A pseudospin-9/2 Bose gas with collision energies 7, 4, 0, 0, 1: bounds for all particle numbers

N bosons share the 10 states of a pseudospin f = 9/2, such as the lowest Landau level of a sphere with 9 vortices. With n_F the number of pairs of total spin F = 1, 3, 5, 7, 9,
H = 7 n₁ + 4 n₃ + n₉.
Bound the ground-state energy E_N for every N, and the energy per pair e = lim 2E_N/N².

After allowing for any numerical error, bounds are rounded outwards (lower ones down, upper ones up). Gaps and percentages come from the printed numbers.

The energy per pair is linear in the fractions x_F of pairs with each F, and any condensate bounds it from above. In one Zeeman state the x_F are squared Clebsch–Gordan coefficients, and the energies are about 1 for |9/2⟩, 0.5294 for |7/2⟩, 0.4235 for |5/2⟩, 1.312 for |3/2⟩ and 1.983 for |1/2⟩. The lowest has x = (0, 0, 21/65, 56/221, 36/85) and the energy 36/85. Among all superpositions of two Zeeman states, the following have the two lowest interior minima. The state √p |7/2⟩ + √(1 − p) |1/2⟩ has at most (9/17) p² + 1.9829 (1 − p)² + (9/17) p(1 − p), which is at most 0.495 at p = 0.867. The state √p |7/2⟩ + √(1 − p) |3/2⟩ has (9/17) p² + (9572/7293) (1 − p)² + (84/85) p(1 − p), which is at most 0.528 at p = 0.959. A search over all 10 amplitudes finds nothing below the best of these, so e ≤ 0.424, with x ≈ (0, 0, 0.323, 0.253, 0.424).

For k = 1, …, 9, the rank-k multipole's square, N + 2 Σ R_k(F) n_F with the 6j symbol R_k(F) = 10{9/2 9/2 F; 9/2 9/2 k}, isn't negative. So G_k = Σ R_k(F) x_F ≥ −1/(N − 1), which tends to 0. Minimizing over the x_F under such conditions bounds e from below. Start from e ≥ 0 at x₅ = 1, and each time impose the violated one that gains most. Bounds come from the unrounded minima.
1. G₂ = (58 x₁ + 23 x₃ − 19 x₅ − 32 x₇ + 36 x₉)/66 is −19/66 there. Imposing G₂ ≥ 0 gives e ≥ 0.345, at x₅ = 36/55 and x₉ = 19/55. In its place, G₁ (which was −0.39) would give no gain, G₄ (which was −0.020) would give no gain and G₅ (which was −0.40) would give no gain.
2. G₅ = (−338 x₁ + 387 x₃ − 339 x₅ + 376 x₇ + 36 x₉)/858 is −0.244 there. Imposing G₅ ≥ 0 gives e ≥ 0.407, at x₅ ≈ 0.332, x₇ ≈ 0.261 and x₉ ≈ 0.407.
All 9 now hold. As Σ x_F = 1,
7 x₁ + 4 x₃ + x₉ = 173/425 + (363/340) G₂ + (429/1700) G₅ + (4891/850) x₁ + (2641/850) x₃,
so for every N, (173/425) N(N − 1) − (33/25) N ≤ 2E_N ≤ (36/85) N(N − 1).

Unrounded, the best condensate has, for k ≤ 8, G₁ ≈ 0.25, G₂ ≈ 0.015, G₃ ≈ 0.20, G₄ ≈ 0.11, G₅ ≈ 0.0012, G₆ ≈ 0.12, G₇ ≈ 0.17, G₈ ≈ 0.082. With its energy rounded up to 0.424, the excess of 0.017 over 0.407 comes from the certificate's terms (multiplier times value in the unrounded state), led by (363/340)·0.0152 for G₂ (95%). The other 5% is rounding and smaller terms.

Any q of the bosons have at least the q-particle ground energy, so that energy per pair also bounds e. It can be taken for the plain H, or after subtracting the best multiples of the G_k.
q | levels | e ≥, plain | e ≥, with G_k | gap | time
2 | 5 | 0.000 | 0.407 | 2.1% | <1 ms
3 | 15 | 0.083 | 0.407 | 2.1% | 60 ms
4 | 43 | 0.244 | 0.407 | 2.1% | 70 ms
6 | 227 | 0.307 | 0.407 | 2.1% | 0.3 s
8 | 910 | 0.340 | 0.407 | 2.1% | 3 s
Gaps are shares of 68/55 − 0.424, the gain over the mean pair energy. So 0.407 ≤ e ≤ 0.424. With the energy capped at that upper bound, the linear program proves that the optimal condensate has x₁ ≤ 0.003 and a spin per boson, √(24.75 G₁), of 2.36 to 2.71.

At finite N, the bounds on E_N are:
N | ≥ (same certificate) | ≥ (linear program at this N) | ≤ (diagonalization) | ≤ (condensate)
5 | 0.7 | 0.7 | 2.8 | 4.3
6 | 2.1 | 2.1 | 4.7 | 6.4
8 | 6.1 | 6.1 | 9.6 | 11.9
9 | 8.7 | 8.7 | 12.7 | 15.3
12 | 18.9 | 18.9 | 24.5 | 28.0